Extended Bose–Hubbard model on the square lattice at fixed chemical potential: moment bootstrap

Each site of the infinite square lattice holds any number of bosons, n = b†b. A site has 4 neighbours.
H = −Σ_⟨ij⟩ (b_i†b_j + h.c.) + (2/3) Σ_⟨ij⟩ n_i n_j + 3 Σ n_i(n_i − 1) − (13/2) Σ n_i.
Bound e, the lowest energy per site over all particle numbers.

Bounds and proved ranges are rounded outwards (lower ends down, upper ends up). Gaps come from the rounded bounds.

For a first lower bound, dropping (b_i − b_j)†(b_i − b_j) ≥ 0 and n_i n_j ≥ 0 from every bond leaves 3n(n − 1) − (21/2)n on each site. For n = 0, 1, 2, … this convex function starts 0, −21/2, −15, −27/2, −6, so e ≥ −15.

Trial states give the upper bounds −7.839 from a mean-field product with ⟨n⟩ = 1.41 and |⟨b⟩| = 1.10; −7.944 from a product of clusters of 4 sites.

The bootstrap works with the moments of a large periodic lattice's ground state, which stays a ground state when averaged over the space group, complex conjugation and the global phase. Let 1 be a neighbour of site 0, and average over the choices. Then
e = −(13/2)⟨n⟩ + 3⟨b†²b²⟩ − 4⟨b₀†b₁⟩ + (4/3)⟨n₀n₁⟩.
Minimizing this under constraints that the ground state obeys gives a lower bound. For any operators O, the matrix ⟨O†O′⟩ is positive (positivity), and ⟨[H, O]⟩ = 0 (stationarity). As no O can lower the energy, the matrix G(O, O′) = ½⟨O†[H, O′] + O′†[H, O]⟩ is positive too (stability). For example,
G(b, b) = (13/2)⟨n⟩ − 6⟨b†²b²⟩ + 4⟨b₀†b₁⟩ − (8/3)⟨n₀n₁⟩
G(b†, b†) = −13/2 + (49/6)⟨n⟩ + 6⟨b†²b²⟩ − 4⟨b₀†b₁⟩ + (8/3)⟨n₀n₁⟩
G(n, n) = 4⟨b₀†b₁⟩
G(b², b²) = 7⟨b†²b²⟩ − 12⟨b†³b³⟩ + 8⟨b₀†²b₀b₁⟩ − (16/3)⟨b₀†²b₁†b₀²b₁⟩
G(b†b², b†b²) = ½⟨b†²b²⟩ − (23/2)⟨b†³b³⟩ − 6⟨b†⁴b⁴⟩ + 8⟨b₀†²b₀b₁⟩ − (8/3)⟨b₀†²b₁†b₀²b₁⟩ + 4⟨b₀†³b₀²b₁⟩ − (8/3)⟨b₀†³b₁†b₀³b₁⟩
G(b†², b†²) = −14 + (164/3)⟨n⟩ + 65⟨b†²b²⟩ + 12⟨b†³b³⟩ − 16⟨b₀†b₁⟩ + (64/3)⟨n₀n₁⟩ − 8⟨b₀†²b₀b₁⟩ + (16/3)⟨b₀†²b₁†b₀²b₁⟩
G(b, b†b²) = ½⟨b†²b²⟩ − 6⟨b†³b³⟩ + 4⟨b₀†²b₀b₁⟩ − (8/3)⟨b₀†²b₁†b₀²b₁⟩

The first rung is positivity for the operators 1, b₀², b₀³, and b, b† and n on site 0 and its 4 neighbours. Later rungs add stationarity and stability, which grow with the moments in use, and these groups of operators with their adjoints (not counting any that the first rung has):
hops (8 operators): b_i†b_j, n_j on bonds at site 0
far (40 operators): b within three steps
two-step (28 operators): b_i†b_k for two-step paths that contain site 0
cubics (42 operators): b_i, n_i b_i, n_i b_j, b_i†b_j² on the hops' bonds
pairs (17 operators): b_i², b_i b_j there
quartics (25 operators): b_i†²b_i², b_i†²b_i b_j, n_i n_j there
integers: ⟨O†(n₀ − m)(n₀ − m − 1)O′⟩ is positive, for m = 0…3 and O of degree 2 or less
Each dual certificate is checked in interval arithmetic. Its residual is controlled by a priori bounds ⟨b†ᵏbᵏ⟩ ≤ 2.8, 4.9, 6.9, 7.7, … for k = 1, 2, …, which follow from G(bᵏ, bᵏ) ≥ 0.

Each row keeps the earlier constraints. Where there was a choice, the first column shows the gap that each candidate would leave, and the best was taken. Gaps to −7.944 are relative to the size of the best trial state's hopping energy, which is 4.90.
gap if added | added | moments | largest matrix | e ≥ | gap | seconds (other candidates excluded)
– | first rung | 9 | 6 | −10.515 | 52% | 0.03
– | stationarity and stability | 21 | 6 | −10.515 | 52% | 0.03
hops 14%, far 52%, two-step 26%, cubics 26%, pairs 52%, quartics 46%, integers 44% | hops | 66 | 14 | −8.648 | 14% | 0.06
far 14%, two-step 11%, cubics 11%, pairs 12%, quartics 10%, integers 14% | quartics | 154 | 39 | −8.436 | 10% | 0.1
far 10%, two-step 7.3%, cubics 9.0%, pairs 10%, integers 9.8% | two-step | 204 | 67 | −8.303 | 7.3% | 0.2
far 7.1%, cubics 6.7%, pairs 7.2%, integers 7.3% | cubics | 445 | 67 | −8.271 | 6.7% | 0.9
far 5.3%, pairs 6.7%, integers 6.7% | far | 868 | 67 | −8.203 | 5.3% | 3
pairs 5.3%, integers 5.3% | integers | 878 | 67 | −8.203 | 5.3% | 4
– | pairs | 878 | 67 | −8.203 | 5.3% | 4
The last rung has 59 stationarity equations. Its gap is 8.2% without stability, 6.9% without cubics, 6.8% without hops, 6.6% without far, 6.5% without two-step, 6.2% without quartics and still 5.3% without any one of stationarity, integers or pairs.

Some optimal moments of the first and last rungs follow. They are uncertified, and quantities at an optimum use their unrounded values. Extremizing a moment on the last rung, with the energy held below the best trial state's, proves a range for it. A dash marks a first-rung moment that isn't in e.
moment | first rung | last rung | proved range
⟨n⟩ | 1.56 | 1.43 | 1.31 to 1.52
⟨b†²b²⟩ | 0.87 | 1.18 | 0.91 to 1.40
⟨b₀†b₁⟩ | 1.56 | 1.25 | 1.05 to 1.33
⟨n₀n₁⟩ | 2.43 | 1.93 | 1.60 to 2.19
⟨b†³b³⟩ | – | 0.50 | 0.28 to 0.65
At the last optimum, G(b, b†b²)² ≤ G(b, b) G(b†b², b†b²) reads 0.853² ≤ 2.08 × 2.55. The density is strictly between 1 and 2, which excludes a Mott insulator of integer filling. In all, −8.203 ≤ e ≤ −7.944. Fitted to the last rung's moments, the operator A ≈ b₀ + 0.64n₀b₀ − 0.49 Σ_j b_j + 0.045n₀ Σ_j b_j + 0.0081 Σ_j n_j b_j has ⟨A†A⟩ = 0.0067 before rounding, against 1.4 for its first term alone, so its square is a nearly tight constraint.

With stationarity, stability, hops, quartics and two-step added, at other chemical potentials:
coefficient of Σ n | e ≥ | trial state's e | ⟨n⟩
−7/2 | −4.54 | −4.22 | 0.83 to 1.21
−5 | −6.29 | −5.95 | 1.01 to 1.39
−8 | −10.60 | −10.20 | 1.38 to 1.75
−19/2 | −13.15 | −12.73 | 1.56 to 1.92